Onsager's bound for 12 line charges in a quartic trap

12 classical line charges (or point vortices) move in a plane, each of charge q = 1. A pair at distance r has the energy −qq′ ln r, and the trap gives each particle ρ⁴/4 − 2ρ²/2, where ρ is its distance from the centre. Enclose the lowest energy E₀.

Bounds are rounded outwards (lower ones down, upper ones up). Gaps come from the printed bounds.

Onsager's idea is to smear each charge over a disc of radius a. By Newton's theorem that can only lower the repulsions, and it adds the self-energy q²(1/8 − ½ ln a). The result is a charged fluid, whose energy is convex in its density, so it can't lie below the fluid's equilibrium.

Averaging over the disc takes ρ² to ρ² + (1/2)a² and ρ⁴ to ρ⁴ + 2a²ρ² + (1/3)a⁴. With a = 0.44 (the best in a scan by steps of 0.01), a disc in the well W = ρ⁴/4 − 2.1936ρ²/2 thus has the true trap energy minus 0.103047. In equilibrium Gauss's law puts the charge y = ρW′ = ρ⁴ − 2.1936ρ² within ρ, so the fluid runs from ρ = 1.4811 to R = 2.17495, where y = 12. Its energy ∫ (−y ln ρ + W) dy is the rise of 0.1875ρ⁸ − 1.2796ρ⁶ + 1.80446ρ⁴ between them, less 72 ln R, which is −56.6465 with the unrounded edges and coefficients. Correcting 12 trap energies, and removing 12 self-energies of 0.535490, gives E₀ ≥ −61.836. These other radii do worse:
a | coefficient of ρ²/2 | inner edge | outer edge | self-energy | lower bound
0.14 | −2.0196 | 1.421 | 2.149 | 1.1081 | −66.04
0.24 | −2.0576 | 1.434 | 2.155 | 0.8386 | −63.39
0.34 | −2.1156 | 1.455 | 2.163 | 0.6644 | −62.19
0.54 | −2.2916 | 1.514 | 2.19 | 0.4331 | −62.12
0.64 | −2.4096 | 1.552 | 2.207 | 0.3481 | −62.92
0.84 | −2.7056 | 1.645 | 2.252 | 0.2122 | −65.89

The best of 300 numerical descents gives −61.836 ≤ E₀ ≤ −61.511. Its particles lie at these ρ:
fluid | crystal | 2a | median distance to the nearest particle
1.48–2.17 | 12 at 1.88 | 0.88 | 0.98

No two discs overlap in it, so the whole gap is the smeared crystal's energy above the fluid's. Relative to Σq² = 12, the gap is 2.7%.